Temple's bound for H₈⁷⁺ as a piece of the triangular lattice

Nuclei 1–8, each of charge 1, are fixed in the xy plane at (0,2), (1,1), (2,0), (2,2), (3,1), (4,0), (5,1) and (7,1), with x in units of 0.75 and y in units of 0.75√3. An electron in ℝ³, at distances r₁, …, r₈ from them, has H = −½Δ − 1/r₁ − … − 1/r₈ in atomic units. We enclose its ground energy E from a trial function's mean ⟨H⟩ and variance σ².

Bounds are rounded outwards (lower ones down, upper ones up), and gaps come from the printed numbers. Each basis's ⟨H⟩ and Eckart's numerator are rounded up, and ρ and Eckart's denominator down.

The point group is Cs, and no two sites are equivalent. The distances, which the sums use unrounded, are
site | to 1 | to 2 | to 3 | to 4 | to 5 | to 6 | to 7 | to 8 | others' charge/distance, summed | ⟨H⟩ in its 1s orbital
1 | 0 | 1.5 | 3 | 1.5 | 2.60 | 3.97 | 3.97 | 5.41 | 2.74 | −3.06
2 | 1.5 | 0 | 1.5 | 1.5 | 1.5 | 2.60 | 3 | 4.5 | 3.61 | −3.76
3 | 3 | 1.5 | 0 | 2.60 | 1.5 | 1.5 | 2.60 | 3.97 | 3.36 | −3.59
4 | 1.5 | 1.5 | 2.60 | 0 | 1.5 | 3 | 2.60 | 3.97 | 3.36 | −3.59
5 | 2.60 | 1.5 | 1.5 | 1.5 | 0 | 1.5 | 1.5 | 3 | 4.05 | −4.13
6 | 3.97 | 2.60 | 1.5 | 3 | 1.5 | 0 | 1.5 | 2.60 | 3.36 | −3.59
7 | 3.97 | 3 | 2.60 | 2.60 | 1.5 | 1.5 | 0 | 1.5 | 3.36 | −3.59
8 | 5.41 | 4.5 | 3.97 | 3.97 | 3 | 2.60 | 1.5 | 0 | 2.30 | −2.70

The ground state has no node, so the group leaves it unchanged, and all trial functions below are invariant too. If ρ is at most the next level of that symmetry, then ⟨(H−E)(H−ρ)⟩ ≥ 0, so E ≥ ⟨H⟩ − σ²/(ρ − ⟨H⟩) once ⟨H⟩ < ρ. Birman–Schwinger with N Sturmian shells on each of the 8 sites and a bounded tail certifies these floors under the first three such levels:
N | lowest | second | third | time
2 | −5.99 | −5.80 | −5.67 | 40 ms
4 | −4.69 | −4.13 | −3.80 | 70 ms
6 | −4.56 | −3.91 | −3.58 | 0.2 s
8 | −4.54 | −3.88 | −3.55 | 1.2 s
9 | −4.536 | −3.868 | −3.535 | 2.2 s
So take ρ = −3.87.

As a first trial function u, add up
e^(−2r₁²);
5e^(−2r₂²);
−e^(−0.25r₃²) + 4e^(−2r₃²);
−e^(−0.25r₄²) + 4e^(−2r₄²);
6e^(−0.25r₅²) + 10e^(−2r₅²);
4e^(−2r₆²);
−2e^(−0.25r₇²) + 3e^(−2r₇²);
e^(−0.25r₈²).
With T = −½Δ and V = T − H, normalized u has ⟨T⟩ = 0.925, ⟨V⟩ = 5.334, ‖Tu‖² = 2.89, 2⟨Tu,Vu⟩ = 12.95 and ⟨V²⟩ = 30.77. So ⟨H⟩ is in [−4.410, −4.409] and σ² = ‖Hu‖² − ⟨H⟩² ≈ 2.89 − 12.95 + 30.77 − 19.44, from unrounded integrals, is at most 1.27, which gives E ≥ −4.410 − 1.27/0.539 ≥ −6.77.

Now give each site Gaussians with exponents 0.05×2.5ʲ, j = 0–31 for s, 1–10 for p, 1–6 for d and 2–4 for f, and keep their combinations of that symmetry; the interval integrals take 45 s. Temple uses the Ritz vector, and Lehmann's bound is Temple's maximized over the basis, which grows in j or in angular momentum, whichever gives the smaller σ². The split is the percentage of σ² within 0.08 of a site, from 0.08 to 0.8, and beyond 0.8 (uncertified).
basis | size | ⟨H⟩ | σ² ≤ | split | Temple | Lehmann | its gap/(−E)
s, j≤3 | 32 | −4.463 | 0.883 | 36/53/11 | −5.96 | −5.88 | 31%
s, j≤6 | 56 | −4.509 | 0.446 | 71/22/7 | −5.21 | −5.16 | 14%
s, j≤10 | 88 | −4.510 | 0.150 | 44/34/22 | −4.75 | −4.73 | 4.9%
sp, j≤10 | 248 | −4.528 | 0.0746 | 87/10/3 | −4.65 | −4.64 | 2.5%
sp, j≤15 | 288 | −4.5284 | 0.0173 | 47/40/13 | −4.555 | −4.550 | 0.48%
spd, j≤15 | 432 | −4.5291 | 0.00730 | 96/3/1 | −4.541 | −4.540 | 0.24%
spd, j≤20 | 472 | −4.52913 | 0.00101 | 74/18/8 | −4.5307 | −4.5305 | 0.030%
spd, j≤25 | 512 | −4.529135 | 0.000413 | 36/45/19 | −4.52977 | −4.52952 | 0.0085%
spdf, j≤25 | 608 | −4.529142 | 0.000151 | 60/26/14 | −4.52938 | −4.52932 | 0.0039%
spdf, j≤31 | 656 | −4.5291420 | 8.41×10⁻⁵ | 29/47/24 | −4.529270 | −4.529214 | 0.0016%
In the last row Temple's bound is 8.41×10⁻⁵/0.659 ≈ 0.00013 under ⟨H⟩, and beats the Sturmian floor −4.536.

Raising the top exponent from 46566 to 4.5×10⁶ divides σ² by 7.2 and lifts Temple's bound by 0.010, while the unrounded ⟨H⟩ moves by 6×10⁻⁹. A missing cusp costs variance in proportion to (charge × ψ)² at the site. The best ψ has |ψ| = 0.084 at {1}, |ψ| = 0.36 at {2}, |ψ| = 0.30 at {3}, |ψ| = 0.26 at {4}, |ψ| = 0.64 at {5}, |ψ| = 0.27 at {6}, |ψ| = 0.21 at {7} and |ψ| = 0.021 at {8}, which, counting every site, predicts shares of 1%, 16%, 11%, 8%, 50%, 9%, 5% and <1%; within 0.08 of the sites, the row spd, j≤15 has 1%, 16%, 11%, 8%, 50%, 9%, 5% and <1%.

Leaving out some of the 656 functions moves the two unrounded bounds as follows:
left out | ⟨H⟩ rises by | Lehmann falls by
j>10 | 5.1×10⁻⁶ | 0.098
exponents up to 0.125 | 1.2×10⁻⁶ | 9.4×10⁻⁶
p | 0.00050 | 0.014
d | 0.00055 | 0.0083
f | 6.9×10⁻⁶ | 0.00020
those on {1} | 0.00034 | 0.0013
those on {2} | 0.0059 | 0.0091
those on {3} | 0.0042 | 0.056
those on {4} | 0.0030 | 0.0062
those on {5} | 0.021 | 0.26
those on {6} | 0.0032 | 0.0056
those on {7} | 0.0020 | 0.0036
those on {8} | 2.1×10⁻⁵ | 0.00032

The second level's floor from N = 2, −5.80, is under E itself and can't serve as ρ. With ρ = −4.13 from N = 4, Temple's last gap would be 0.00021 in place of 0.00013. Lehmann's method with two levels under ρ = −3.54 gives E ≥ −4.529190. Its floor for the second level of this symmetry, with the second Ritz value, puts that level in [−3.85753, −3.85741], which is [0.67161, 0.67178] above E. By Eckart's inequality, at most (⟨H⟩ − E)/(ρ − E) ≤ 4.8×10⁻⁵/0.659 ≤ 7.3×10⁻⁵ of the last Ritz vector's squared norm lies outside the true state. Altogether −4.52919 ≤ E ≤ −4.529142.